Consistent marginals for a spin-(1, 1, ½) Heisenberg strip with three sites, two triangles and three pentagons per cell

Each cell n ∈ ℤ has spins aₙ, bₙ and cₙ of lengths 1, 1 and ½ (ħ = 1), and

H = Σₙ [aₙ·bₙ + aₙ·aₙ₊₁ + bₙ·bₙ₊₁ + aₙ·bₙ₊₁ + bₙ·cₙ + cₙ·aₙ₊₂].

Bound the ground-state energy per cell, e, by requiring a cluster's density matrix to look translation invariant.

Gaps and percentages come from the printed, rounded numbers, unless stated otherwise.

On the consecutive sites c₁, a₂, b₂, c₂, a₃, b₃ (written c₁…b₃), sharing each term equally among its copies gives

K = (1/2) (a₂·b₂ + a₃·b₃) + a₂·a₃ + b₂·b₃ + a₂·b₃ + b₂·c₂ + c₁·a₃,

whose translates add up to H. The lowest sectors of K begin at −5.6202 for total spin 0 (9 multiplets), −4.928 for 1 (21) and −3.456 for 2 (21). So e ≥ −5.621 (bounds are verified and rounded outwards). Averaged over translations, the true state has the same reduced density matrix (marginal) on c₁a₂b₂ and c₂a₃b₃, and minimizing ⟨K⟩ under that condition raises the bound to −5.285. To see what matters, each row below requires one more operator to have the same mean on all its copies in the cluster. Each was picked for its gain and simplicity, from up to 13 tried at that step.

operator | copies' means in the previous optimal density matrix | e ≥ | part of the full gain so far
cₙ·aₙ₊₁ | 0.40, −0.03 | −5.430 | 57%
cₙ·bₙ₊₁ | 0.04, 0.42 | −5.285 | 100%

The multipliers of these conditions add terms that cancel between translates. Rounded, they give the certificate

K′ = 0.5 a₂·b₂ + 0.5 a₃·b₃ + a₂·a₃ + b₂·b₃ + a₂·b₃ + b₂·c₂ + c₁·a₃ + 0.75 c₁·a₂ − 0.75 c₂·a₃ − 0.75 c₁·b₂ + 0.75 c₂·b₃.

The lowest sectors of K′ begin at −5.285 for total spin 0, −4.628 for 1 and −3.669 for 2. So e ≥ −5.285.

On a₁…a₃, equal shares give −4.924, and equal marginals on a₁…a₂ and a₂…a₃ give −4.763.

operator | copies' means in the previous optimal density matrix | e ≥ | part of the full gain so far | lost if only this row is dropped (from unrounded values)
(aₙ·bₙ)² | 1.01, 1.20 | −4.887 | 23% | 3%
cₙ·aₙ₊₁ | 0.38, 0.20 | −4.869 | 34% | 18%
bₙ·aₙ₊₁ | −0.13, −0.49 | −4.847 | 48% | 44%
aₙ·bₙ | 0.71, 0.55 | −4.826 | 61% | 22%
aₙ·cₙ | −0.23, −0.38 | −4.808 | 72% | 24%
{aₙ·aₙ₊₁, aₙ₊₁·cₙ} (anticommutator) | −0.96, −0.75 | −4.787 | 85% | 16%
{aₙ·bₙ, bₙ·cₙ} (anticommutator) | −0.74, −0.59 | −4.781 | 89% | 3%

Rounded, the multipliers of these conditions give

K″ = 0.75 a₁·b₁ + 0.25 a₂·b₂ + 0.5 a₁·a₂ + 0.5 a₂·a₃ + b₁·b₂ + a₁·b₂ + 0.5 b₁·c₁ + 0.5 b₂·c₂ + c₁·a₃ − 0.25 (a₁·b₁)² + 0.25 (a₂·b₂)² + 0.5 c₁·a₂ − 0.5 c₂·a₃ + 0.3 b₁·a₂ − 0.3 b₂·a₃ + 0.55 a₁·c₁ − 0.55 a₂·c₂ − 0.2 {a₁·a₂, a₂·c₁} + 0.2 {a₂·a₃, a₃·c₂} − 0.05 {a₁·b₁, b₁·c₁} + 0.05 {a₂·b₂, b₂·c₂}.

The lowest sectors of K″ begin at −4.715 for total spin 0, −4.790 for 1 and −4.431 for 2. So e ≥ −4.790. The last row's −4.781 uses the multipliers before rounding, and the full −4.763 uses all the conditions, in separate certificates.

Matrix-product states of bond dimension χ give e ≤ −3.384 (χ = 2), −3.767 (χ = 4), −3.907 (χ = 8), −3.960 (χ = 16) and −3.981 (χ = 32). The best product state found has −3.000, so the correlation energy is about 0.981. The table's three lower bounds impose no condition, equal means for the terms of H, and equal marginals. The gap from the third to −3.981 is given relative to the correlation energy.

best cluster tried of each length | states | no condition | terms of H | marginals | gap | time
c₁…b₃ | 324 | −5.621 | −5.621 | −5.285 | 133% | 0.5 s
a₁…a₃ | 972 | −4.924 | −4.880 | −4.763 | 80% | 0.4 s
a₁…b₃ | 2916 | −4.473 | −4.434 | −4.350 | 38% | 1 s
c₁…b₄ | 5832 | −4.291 | −4.284 | −4.192 | 22% | 5 s

Hence −4.192 ≤ e ≤ −3.981. The lower bound comes from the marginals on c₁…b₄, by a separate certificate that is not printed. On c₁…b₄, operators outside H close 30% of the gap left at −4.284.

uncertified mean | optimum on 6 spins | on 9 | trial state
aₙ·bₙ | 0.574 | 0.722 | 0.745
aₙ·aₙ₊₁ | −1.286 | −1.217 | −1.188
bₙ·bₙ₊₁ | −1.286 | −1.217 | −1.187
aₙ·bₙ₊₁ | −1.419 | −1.085 | −1.061
bₙ·cₙ | −0.934 | −0.697 | −0.647
cₙ·aₙ₊₂ | −0.934 | −0.697 | −0.644
cₙ·aₙ₊₁ | 0.269 | 0.373 | 0.385
cₙ·bₙ₊₁ | 0.269 | 0.373 | 0.385

The optimum has entropy under 0.01 bits on c₁…b₃ but 3.78 on c₁a₂b₂, a drop that no translation-invariant state can have. On c₁…b₄ the drop is 0.58 bits.